Temple and Schur bounds for Fe₄ as an open chain of 4

All 4 sites are Fe³⁺ (s = 5/2). H = Σ J Sᵢ·Sⱼ over 3 bonds (model values, cm⁻¹):
J = 50 on 2–3
J = 40 on 3–4
J = 30 on 1–2
Bound E(S), the lowest energy of total spin S, and find the ground state's spin.

Bounds are rounded outwards (lower ones down, upper ones up), and the squared elements w and the terms of Schur's sum are rounded up. Errors and differences come from the printed numbers.

With S(…) summing spins, H is H₀ = 40 S(2,4)·S₃ plus V = 30 S₁·S₂ + 10 S₂·S₃. If S(2,4) and S(2,3,4) have spins a and b, H₀ has Kambe's levels ε = −20 a(a+1) + 20 b(b+1) − 175. Piece by piece,
  10 S₂·S(1,3) ≥ −10×(5/2)×(5 + 1) = −150
  20 S₁·S₂ ≥ −20×(5/2)×(5/2 + 1) = −175
Pairs in several pieces get their full J: 20 + 10 = 30 on 1–2. So V ≥ −150 − 175 = −325.

By Weyl, a sector's nth level is at least its nth ε − 325; ρ is this bound for n = 2. Its first Kambe state has ⟨H⟩ = η ≥ E, where each bond of V adds J × projection factors × the dot product of the groups it joins. V's squared elements w to other states follow from 6j symbols, and only nonzero ones are listed. Temple gives E ≥ η − Σw/(ρ − η) if η < ρ. The Schur complement gives E ≥ L if L < ρ and Σ w/(ε − 325 − L) ≤ η − L.

S = 0, 6 multiplets: (a, b) = (5, 5/2) at ε = −600, (4, 5/2) at −400, (3, 5/2) at −240, (2, 5/2) at −120, …
  η = −600 + 30×(6/7)×(−35/4) + 10×(1/2)×(−15) = −900, and ρ = −725.
  To (4, 5/2) at −400: w = (30 − 10)²×275/144 < 763.9
  Temple: E ≥ −900 − 763.9/175 ≥ −904.37.
  Schur: L = −904.27 works, as 763.9/179.27 ≤ 4.262 ≤ 4.27.

S = 1, 15 multiplets: (a, b) = (5, 5/2) at ε = −600, (4, 3/2) at −500, (5, 7/2) at −460, (4, 5/2) at −400, …
  η = −600 + 30×(6/7)×(−31/4) + 10×(1/2)×(−15) = −6120/7, between −874.2858 and −874.2857, and ρ = −825.
  To (4, 3/2) at −500: w = 30²×77/54 < 1283.4
  To (5, 7/2) at −460: w = 30²×75/98 < 688.78
  To (4, 5/2) at −400: w = (31×30 − 35×10)²×11/7056 < 524.44
  To (4, 7/2) at −260: w = 30²×25/2646 < 8.5035
  Temple: E ≥ −874.2858 − 2505.1235/49.2857 ≥ −925.12, worse than Weyl's −925.
  Schur: L = −900.32 works, as 1283.4/75.32 + 688.78/115.32 + 524.44/175.32 + 8.5035/315.32 ≤ 17.0393 + 5.9728 + 2.9914 + 0.027 = 26.0305 ≤ 26.0342.

S = 2, 21 multiplets: (a, b) = (5, 5/2) at ε = −600, (4, 3/2) at −500, (5, 7/2) at −460, (3, 1/2) at −400, …
  η = −600 + 30×(6/7)×(−23/4) + 10×(1/2)×(−15) = −5760/7, between −822.858 and −822.857, and ρ = −825.
  To (4, 3/2) at −500: w = 30²×11/3 = 3300
  To (5, 7/2) at −460: w = 30²×405/196 < 1860
  To (4, 5/2) at −400: w = (23×30 − 35×10)²×11/7056 < 180.3
  To (4, 7/2) at −260: w = 30²×5/196 < 22.96
  Temple fails, as η ≥ ρ.
  Schur: L = −891.3 works, as 3300/66.3 + 1860/106.3 + 180.3/166.3 + 22.96/306.3 ≤ 49.774 + 17.498 + 1.085 + 0.075 = 68.432 ≤ 68.442.

S = 3, 24 multiplets: (a, b) = (5, 5/2) at ε = −600, (4, 3/2) at −500, (5, 7/2) at −460, (3, 1/2) at −400, …
  η = −600 + 30×(6/7)×(−11/4) + 10×(1/2)×(−15) = −5220/7, between −745.715 and −745.714, and ρ = −825.
  To (4, 3/2) at −500: w = 30²×11/2 = 4950
  To (5, 7/2) at −460: w = 30²×675/196 < 3100
  To (4, 5/2) at −400: w = (11×30 − 35×10)²×11/7056 < 0.6236
  To (4, 7/2) at −260: w = 30²×25/588 < 38.27
  Temple fails, as η ≥ ρ.
  Schur: L = −876.3 works, as 4950/51.3 + 3100/91.3 + 0.6236/151.3 + 38.27/291.3 ≤ 96.492 + 33.954 + 0.005 + 0.132 = 130.583 ≤ 130.585.

Diagonalization certifies −902.5649 ≤ E(0) ≤ −902.5648. Errors from that upper end, relative to η − E ≈ −900 + 902.5648 = 2.5648, with Schur and Ritz keeping the lowest Kambe states exactly:
  Weyl: ≥ −925 (875%)
  Temple: ≥ −904.37 (70%)
  1 state: ≥ −904.27 (66%), ≤ −900 (100%)
  2 states: ≥ −902.589 (0.94%), ≤ −902.525 (1.6%)
  3 states: ≥ −902.5652 (0.016%), ≤ −902.5643 (0.019%)
Second-order perturbation theory, −900 − 763.9/200 ≈ −903.82, is too low by 49% of η − E.

For other spins Weyl gives E(4) ≥ −925 from (5, 5/2), E(5) ≥ −925 from (5, 5/2), E(6) ≥ −785 from (5, 7/2), and no less for the rest. Schur improves that to E(4) ≥ −854.71 and E(5) ≥ −797.09. So S = 0 is lowest, by between −900.32 + 902.5648 = 2.2448 and −874.2857 + 902.5649 = 28.2792 cm⁻¹.